Quantum bond vibrations in the dianion of naphthalene, C₁₀H₈²⁻

In a Su–Schrieffer–Heeger model without Coulomb terms, 12 π electrons in all, each of spin ½, move on 10 carbon atoms, bonded along 1–2–3–4–5–6–7–8–9–10–1, 4–9. The one-electron matrix h has −t on each of the 11 bonds, and each t is the coordinate of its own untruncated oscillator, with the potential (t − 1)²/κ and the quantum ω. In units of an unstrained bond's hopping, κ = 0.5 and ω = 0.05. Enclose the ground energy E, counted from the free oscillators' zero-point energy.

Bounds are rounded outwards (lower ones down, upper ones up), and both terms of a bond's energy are rounded so as to lower it. The tables' gaps come from the printed numbers.

At t = 1, det(x + h) = (x − 1)(x + 1)(x² − x − 1)(x² + x − 1)(x² − x − 3)(x² + x − 3). The occupied Hückel levels are −2.303, −1.618, −1.303, −1.000, −0.618, 0.618, which before rounding give −12.447. A Lewis structure that doubles 1–10, 2–3, 4–9, 5–6, at t = 1.5, gives E ≤ −4·2.5 = −10.

At any geometry the electrons' energy is at least −tr|X| + 2μ, with X = h − μ, and tr|X| ≤ tr(A + XA⁻¹X)/2 for every matrix A > 0. That is quadratic in the t's, so H lies above a set of softened harmonic oscillators. For μ = 0 and a diagonal A, each atom adds −A/2. A bond gains −ct², with c the mean of 1/A on its two atoms, and its ground energy is −c/(1 − κc) + (ω/2)(√(1 − κc) − 1).
A = 2, as in McClelland's bound, gives E ≥ −10·1 − 11(0.6667 + 0.0034) = −17.3711. Better, take A = 1.9 on the eight atoms with two bonds and 2.3 on the two atoms with three bonds:
six bonds of type 2–2: c = 10/19, 1 − κc = 14/19, energy −0.7143 − 0.0036
four bonds of type 2–3: c = 210/437, 1 − κc = 332/437, energy −0.6326 − 0.0033
one bond of type 3–3: c = 10/23, 1 − κc = 18/23, energy −0.5556 − 0.0029
So E ≥ −(8·1.9 + 2·2.3)/2 − 6·0.7179 − 4·0.6359 − 1·0.5585 = −17.3095.

From above, relaxing the bonds to t = 1 + κp, with p the bond order, moves the levels to −2.94, −2.11, −1.65, −1.34, −0.73, 0.73, at an elastic cost of 1.815. From the unrounded levels, that determinant gives E ≤ −14.255, and mixing in states with one phonon and one electron–hole pair gives E ≤ −14.276 (30 ms). The unrounded levels' HOMO–LUMO gap goes from 0.382 to 0.610. The tables give upper minus lower bound relative to the upper bound's gain over Hückel, here 1.829. The choice A = |X|, with μ at the Fermi level, makes the inequality exact at one geometry. At the relaxed one its diagonal is 1.79, 1.79, 1.71, 2.08, 1.71, 1.79, 1.79, 1.71, 2.08, 1.71. The first two rows are worked above, and each later bound is a separate certificate with a full matrix A.
A | E ≥ | gap
a number | −17.3711 | 169%
by number of bonds | −17.3095 | 166%
|X| with every t ≈ 1.28 | −14.605 | 18%
|X| at the relaxed geometry | −14.354 | 4.3%
optimized (30 ms) | −14.350 | 4.0%

At the relaxed geometry the comparison potential touches the true one and is convex, so for classical nuclei that geometry is the global minimum (to 10⁻⁶ in energy). The optimized A leaves frequencies of 0.51, 0.54, 0.55, 0.63, 0.63, 0.69, 0.70, 0.75, 0.77, 0.79, 0.82 times ω. Against the determinant it loses 0.095, 3.2% of that in the potential's minimum and 96.8% in zero-point energy, while the phonon admixture gains 0.021. Uncertified:
bonds | Hückel p | relaxed t | mean t in the lower bound
1–2, 6–7 | 0.74 | 1.38 | 1.37
1–10, 2–3, 5–6, 7–8 | 0.50 | 1.24 | 1.25
3–4, 4–5, 8–9, 9–10 | 0.55 | 1.28 | 1.28
4–9 | 0.52 | 1.25 | 1.24

one change | range of relaxed t | E ≥, relaxed A | E ≥, optimized A | E ≤ | gap
ω = 0.03 | as above | −14.315 | −14.313 | −14.268 | 2.5%
ω = 0.3 | as above | −14.843 | −14.754 | −14.357 | 21%
ω = 0.5 | as above | −15.235 | −15.033 | −14.407 | 32%
ω = 1 | as above | −16.215 | −15.640 | −14.501 | 55%
κ = 0.1 | 1.05 to 1.07 | −12.830 | −12.830 | −12.813 | 4.6%
κ = 0.2 | 1.10 to 1.15 | −13.212 | −13.211 | −13.178 | 4.5%
κ = 0.3 | 1.15 to 1.23 | −13.593 | −13.591 | −13.544 | 4.3%
κ = 1.2 | 1.54 to 1.95 | unstable | −17.053 | −16.846 | 4.7%
κ = 1.5 | 1.66 to 2.21 | unstable | −18.276 | −17.953 | 5.9%